Casimir bounds for Mn₈ as an 8-site fragment of the kagome lattice

Sites 1, 3, 4, 5, 6, 8 are Mn³⁺ (s = 2); sites 2, 7 are Mn²⁺ (s = 5/2). H = Σ J Sᵢ·Sⱼ over 9 bonds (model values, cm⁻¹):
J = 20 on 3–4, 4–5, 4–6, 5–6, 6–8
J = 10 on 1–2, 2–3, 2–4, 7–8
Bound E₀, the lowest of its 562,500 energies, by splitting H into solvable pieces.

Bounds are rounded outwards (lower ones down, upper ones up). Gaps, the slack and its shares come from the printed numbers.

If H is a sum of pieces, E₀ is at least the sum of their lowest eigenvalues. S(A) sums the spins on the sites A, so S(A)² = Σ s(s+1) + 2Σ Sᵢ·Sⱼ. Two such spins of sizes a and b, coupled to c (written a ⊗ b → c), have S(A)·S(B) = [c(c+1) − a(a+1) − b(b+1)]/2.

Minimizing each bond, E₀ ≥ −4×10×2×(5/2 + 1) − 5×20×2×(2 + 1) = −880. That would need S₄·S(2,3,5,6) = −7 − 3×6 = −25, below its minimum −19.

A star is a site with some of its neighbours. A linear program shares the couplings among stars:
  10 S₄·S(2,3,5,6) ≥ −10×2×(17/2 + 1) = −190
  10 S₆·S(4,5,8) ≥ −10×2×(6 + 1) = −140
  10 S₃·S(2,4) ≥ −10×2×(9/2 + 1) = −110
  10 S₅·S(4,6) ≥ −10×2×(4 + 1) = −100
  10 S₈·S(6,7) ≥ −10×2×(9/2 + 1) = −110
  10 S₁·S₂ ≥ −10×2×(5/2 + 1) = −70
Pairs in several pieces get their full J: 2×10 = 20 on 3–4, 4–5, 4–6, 5–6, 6–8. So E₀ ≥ −190 − 140 − 110 − 100 − 110 − 70 = −720. No weights do better: ⟨Sᵢ·Sⱼ⟩ = −7 on 1–2, 7–8; −5.25 on 2–3, 2–4; −5.75 on 3–4; −4 on 4–5, 4–6, 6–8; −6 on 5–6 obeys all such inequalities at this energy. But it makes S(2,3,4)² = 20.75 + 2×(−2×5.25 − 5.75) = −11.75, below its minimum 0.75.

Adding triangles:
  5 S(2,3,4)² ≥ 5×(1/2)×(3/2) = 3.75
  10 S(4,5,6)² ≥ 0
  10 S₈·S(6,7) ≥ −10×2×(9/2 + 1) = −110
  10 S₁·S₂ ≥ −10×2×(5/2 + 1) = −70
  10 S₃·S₄ ≥ −10×2×(2 + 1) = −60
  10 S₆·S₈ ≥ −10×2×(2 + 1) = −60
Pairs in several pieces get their full J: 2×10 = 20 on 3–4, 6–8. Subtract the squares' s(s+1) terms, 5×8.75 + 40×6 = 283.75. So E₀ ≥ 3.75 − 110 − 70 − 60 − 60 − 283.75 = −580.

S(A)², S(B)² and S(A)·S(B) commute, so mixed pieces are solvable too, bonded or not:
  10 S₄·S(1,2,3,5,6) + 2.75 S(1,2,3,5,6)² is least at 2 ⊗ 7/2 → 3/2: 10×(−9) + 2.75×15.75 = −46.6875
  −5.5 S(5,6)·S(1,2,3) + 2.25 S(5,6)² + 2.25 S(1,2,3)² is least at 4 ⊗ 9/2 → 17/2: −5.5×18 + 2.25×20 + 2.25×24.75 = 1.6875
  10 S₆·S(4,5,8) + 2.5 S(4,5,8)² is least at 2 ⊗ 4 → 2: 10×(−10) + 2.5×20 = −50
  −10 S₁·S(3,4) + 5 S(3,4)² is least at 2 ⊗ 2 → 4: −10×4 + 5×6 = −10
  −5 S₈·S(4,5) + 2.5 S(4,5)² is least at 2 ⊗ 2 → 4: −5×4 + 2.5×6 = −5
  10 S₈·S(6,7) ≥ −10×2×(9/2 + 1) = −110
Pairs in several pieces get their full J: 5.5 + 4.5 = 10 on 1–2, 2–3; 5.5 + 4.5 − 10 = 0 on 1–3; 10 − 10 = 0 on 1–4; 5.5 − 5.5 = 0 on 1–5, 1–6, 2–5, 2–6, 3–5, 3–6; 2×10 = 20 on 3–4, 4–6, 6–8; 10 + 2×5 = 20 on 4–5; 5 − 5 = 0 on 4–8, 5–8; 10 + 5.5 + 4.5 = 20 on 5–6. Subtract the squares' s(s+1) terms, 42.5×6 + 5×8.75 = 298.75. So E₀ ≥ −46.6875 + 1.6875 − 50 − 10 − 5 − 110 − 298.75 = −518.75.

Any state's mean energy bounds E₀ from above. A collinear state with 2, 3, 6, 7 down frustrates 2–3, 4–5 and gives −4×80 − 3×50 + 50 + 80 = −340. In a coupled state Sᵢ acts as gᵢS(A) (projection theorem), with g = 1 at first. Joining A to B adds the energy K times the product S(A)·S(B), where K = Σ J gᵢgⱼ over the bonds between them:
  Align S(6,7) to 9/2: g = 4/9 for s = 2 and 5/9 for s = 5/2.
  S₁ with S₂, 2 ⊗ 5/2 → 1/2: product (0.75 − 6 − 8.75)/2 = −7, K = 10, energy −70; g scales by (6 − 7)/0.75 = −4/3 and 7/3.
  S(6,7) with S₈, 9/2 ⊗ 2 → 5/2: product (8.75 − 24.75 − 6)/2 = −11, K = 20×(4/9) + 10×(5/9) = 130/9, energy −1430/9; g scales by (24.75 − 11)/8.75 = 11/7 and −4/7.
  S₅ with S(6,7,8), 2 ⊗ 5/2 → 5/2: product (8.75 − 6 − 8.75)/2 = −3, K = 20×(44/63) = 880/63, energy −880/21; g scales by (6 − 3)/8.75 = 12/35 and 23/35.
  S(1,2) with S₃, 1/2 ⊗ 2 → 3/2: product (3.75 − 0.75 − 6)/2 = −1.5, K = 10×(7/3) = 70/3, energy −35; g scales by (0.75 − 1.5)/3.75 = −1/5 and 6/5.
  S(1,2,3) with S(5,6,7,8), 3/2 ⊗ 5/2 → 4: product (20 − 3.75 − 8.75)/2 = 3.75, K = 0, energy 0; g scales by (3.75 + 3.75)/20 = 3/8 and 5/8.
  S(1,2,3,5,6,7,8) with S₄, 4 ⊗ 2 → 2: product (6 − 20 − 6)/2 = −10, K = 10×(−7/40) + 20×(9/20) + 20×(3/14) + 20×(253/882) = 30469/1764, energy −152345/882.
So E₀ ≤ −70 − 1430/9 − 880/21 − 35 − 152345/882 = −46895/98, with S = 2.

method | certified E₀ | relative gap to −494.58
9 bonds | ≥ −880.00 | 78%
+ 22 stars | ≥ −720.00 | 46%
+ 2 triangles | ≥ −580.00 | 17%
6 pieces as above | ≥ −518.75 | 4.9%
SDP, ⟨O†O⟩ ≥ 0 for O linear in the spins (28 moments, <0.1 s) | ≥ −586.79 | 19%
SDP, O quadratic (434 moments, 0.1 s) | ≥ −503.43 | 1.8%
collinear | ≤ −340.00 | 31%
coupled | ≤ −478.52 | 3.2%
matrix-product state (80 multiplets kept, S = 2, 0.8 s) | ≤ −494.58 | 0

Uncertified ⟨Sᵢ·Sⱼ⟩ in the matrix-product state (coupled state in brackets): −6.84 (−7.00) on 1–2, −3.45 (−3.50) on 2–3, 0.28 (1.75) on 2–4, −4.29 (−4.50) on 3–4, −3.06 (−2.14) on 4–5, −1.79 (−2.87) on 4–6, −2.78 (−2.10) on 5–6, −4.80 (−4.89) on 6–8, −6.00 (−6.11) on 7–8. The last split's slack, −494.58 + 518.75 = 24.17, divides among its pieces by how far their means in that state (from unrounded correlations) exceed their minima:
piece | mean | minimum | share
−5.5 S(5,6)·S(1,2,3) + 2.25 S(5,6)² + 2.25 S(1,2,3)² | 8.6 | 1.6875 | 29%
−10 S₁·S(3,4) + 5 S(3,4)² | −4.3 | −10 | 24%
10 S₄·S(1,2,3,5,6) + 2.75 S(1,2,3,5,6)² | −42.9 | −46.6875 | 16%
10 S₆·S(4,5,8) + 2.5 S(4,5,8)² | −46.8 | −50 | 13%
−5 S₈·S(4,5) + 2.5 S(4,5)² | −2.4 | −5 | 11%
10 S₈·S(6,7) | −108.0 | −110 | 8%
Rounding makes the shares total 101%.